Two electrons in an elliptic quantum dot

Two electrons in a trap with frequencies 1 and 2.5 have the relative Hamiltonian H = p² + ¼[x² + 6.25y²] + λ/r on ℝ², in oscillator units, with λ = 20. E₁ ≤ E₂ ≤ … are its singlet levels that are even in x and even in y.

Bounds, including ρ, are rounded outwards (lower ones down, upper ones up). Gaps come from the printed numbers.

At λ = 0, the levels (i + ½) + 2.5(j + ½), with i even and j even, begin with 1.75 at (0, 0), 3.75 at (2, 0), 5.75 at (4, 0), 6.75 at (0, 2), 7.75 at (6, 0), 8.75 at (2, 2), 9.75 at (8, 0), 10.75 at (4, 2) and 11.75 at (0, 4). The tangent 20/r ≥ 30/3.43 − 10r²/3.43³ takes 0.991237 off each squared trap frequency, leaving modes 0.09361 and 2.29320. So E₁ ≥ 9.939 from 8.74636 + 0.5 × 0.09361 + 0.5 × 2.29320 and E₂ ≥ 10.126 from 8.74636 + 2.5 × 0.09361 + 0.5 × 2.29320.

Trial functions are rᵏ cos lθ exp(−0.4r²), with θ the angle from the x axis and |l| ≤ k ≤ D, where the two lowest powers of l = 0 enter only as 1 + λr to keep ⟨H²⟩ finite. H sends rᵏ to (l² − k²)rᵏ⁻² + λrᵏ⁻¹ + (1.6k + 1.6)rᵏ + (0.9225 − 1.3125 cos²θ)rᵏ⁺², and between l = 0, 2 and 4, cos²θ has diagonal 1/2, 1/2, 1/2 and couplings √(1/8) and 1/4.

Levels rise with λ, and if Eₙ₊₁ ≥ ρ, a state with mean η < ρ and variance σ² proves Eₙ ≥ η − σ²/(ρ − η). So start from E₉ ≥ 11.75, and raise λ while the Ritz value of E₈ (D = 28) stays under that.
λ | Ritz values just below η | η − σ²/(ρ − η) | from here on
2 | 8.27, 8.88, 9.86, 10.73 | 11.6373 − (4.2×10⁻⁷)/(11.75 − 11.6373) | E₈ ≥ 11.637
3.5 | 7.79, 9.07, 9.67, 10.62 | 11.4545 − (8.0×10⁻⁷)/(11.637 − 11.4545) | E₇ ≥ 11.454
5 | 7.12, 8.61, 9.78, 10.38 | 11.3034 − (4.2×10⁻⁷)/(11.454 − 11.3034) | E₆ ≥ 11.303
7 | 6.37, 8.05, 9.61, 10.69 | 11.2481 − (1.0×10⁻⁷)/(11.303 − 11.2481) | E₅ ≥ 11.248
8 | 6.78, 8.47, 10.07 | 11.1300 − (7.7×10⁻⁸)/(11.248 − 11.1300) | E₄ ≥ 11.129
10.5 | 7.73, 9.43 | 11.0961 − (8.0×10⁻⁸)/(11.129 − 11.0961) | E₃ ≥ 11.096
15 | 9.26 | 10.9732 − (1.4×10⁻⁸)/(11.096 − 10.9732) | E₂ ≥ 10.973

At λ = 20, take ρ = 10.973. The same inequality, Temple's, now bounds E₁ from the unrounded η and σ². E₁'s gap is relative to its Coulomb shift 9.04.
D | functions | E₁ | σ² for E₁ | gap | time
4 | 8 | ≤ 11.861 | 5.1 | – | 10 ms
6 | 15 | ≤ 11.102 | 2.0 | – | 10 ms
8 | 24 | [4.59, 10.87] | 0.68 | 69% | 10 ms
12 | 48 | [10.60, 10.80] | 0.034 | 2.2% | 20 ms
16 | 80 | [10.7843, 10.7882] | 0.00071 | 0.043% | 40 ms
24 | 168 | [10.78814162, 10.78814217] | 1.0×10⁻⁷ | 6.1×10⁻⁶% | 0.12 s
32 | 288 | [10.788142163, 10.788142164] | 6.7×10⁻¹² | 1.1×10⁻⁸% | 0.23 s
Neither 3.75 nor 10.126 could have served as Temple's ρ for E₁. E₁'s trial state has weights 0.3152, 0.4483, 0.1784, 0.0470, 0.0093, 0.0015, 0.0002 in l = 0, 2, 4, 6, 8, 10, 12, and under 0.0001 in each other l.